A stack of three layers of electrons

Fermions with the Coulomb interaction fill parallel planes, each with density 1/(πr_s²) and a neutralizing background in that plane, with no tunnelling. In Hartree units, we bound the ground-state energy per particle, ε, for d = 4, 10 and 20.

Layer | Height z | Charge | r_s | Flavours | Principal masses
1 | 0 | −1 | 10 | 6 | 1
2 | d | −1 | 10 | 6 | 1, 4
3 | 2d | −1 | 10 | 4 | 5, 20

Bounds on ε are rounded outwards (lower ones down, upper ones up). Gaps and the trial's gain come from the printed numbers.

A layer with ν flavours has kinetic energy at least t = 1/(ν m r_s²), and its Fermi sea has the exchange energy −8/(3π√ν r_s), with m the masses' geometric mean and exchange reduced by the ellipse. From above, each layer is independently a sea, a polarized sea or a crystal (a polarized determinant of Gaussians on a triangular lattice). Let x be its share of the particles.

Layer | Share x | t | Exchange | Best state | Kinetic | Potential
1 | 1/3 | 0.00167 | −0.0347 | crystal | 0.01731 | −0.09742
2 | 1/3 | 0.000833 | −0.0336 | crystal | 0.01252 | −0.09940
3 | 1/3 | 0.000250 | −0.0412 | crystal | 0.00563 | −0.10597
So Σxt = 0.00092 and ε ≤ −0.0891.

From below (Onsager, Lieb–Narnhofer), smear each charge of layer i, and its background, over a ball of radius Rᵢ, and let zᵢⱼ be the layers' distances. By Newton's theorem that can only lower repulsion. The smeared energy is positive, once the self-energies 3x/(5R) are added. A sheet's potential is −2πn|z|, so unsmearing the backgrounds costs xᵢ⟨|zᵢⱼ + h − h′| − zᵢⱼ⟩/r_s,j² for each ordered pair of layers, h and h′ being heights in their balls. Within a layer that's 18xR/(35r_s²). For hollow shells 3/5 and 18/35 become 1/2 and 2/3.

d = 4 | 1 | 2 | 3
R | 7.7 | 7 | 7.7
R/r_s | 0.77 | 0.70 | 0.77
self-energy | 0.02597 | 0.02857 | 0.02597
own background | 0.01320 | 0.01200 | 0.01320
The overlap 1–2 (7.7 + 7 > 4) costs 0.00681, 2–3 (7 + 7.7 > 4) costs 0.00681 and 1–3 (7.7 + 7.7 > 8) costs 0.00111. So ε ≥ 0.00092 − 0.08051 − 0.03840 − 0.01473, which certifies −0.1328.

d = 10 | 1 | 2 | 3
R | 9.7 | 9 | 9.7
R/r_s | 0.97 | 0.90 | 0.97
self-energy | 0.02062 | 0.02222 | 0.02062
own background | 0.01663 | 0.01543 | 0.01663
The overlap 1–2 (9.7 + 9 > 10) costs 0.00116 and 2–3 (9 + 9.7 > 10) costs 0.00116. So ε ≥ 0.00092 − 0.06346 − 0.04869 − 0.00232, which certifies −0.1136.

d = 20 | 1 | 2 | 3
R | 10.8 | 10.8 | 10.8
R/r_s | 1.1 | 1.1 | 1.1
self-energy | 0.01852 | 0.01852 | 0.01852
own background | 0.01851 | 0.01851 | 0.01851
The overlaps 1–2 and 2–3 together cost less than 0.00001. So ε ≥ 0.00092 − 0.05556 − 0.05553 − 0.00001, which certifies −0.1102.

ε ≥ | d = 4 | d = 10 | d = 20
equal shells | −0.1392 (R = 5.9) | −0.1183 (R = 7.5) | −0.1146 (R = 8.7)
unequal shells | −0.1391 | −0.1181 | −0.1146
unequal balls | −0.1328 | −0.1136 | −0.1102
best gap/0.0900, the trial's gain over Σxt | 49% | 27% | 23%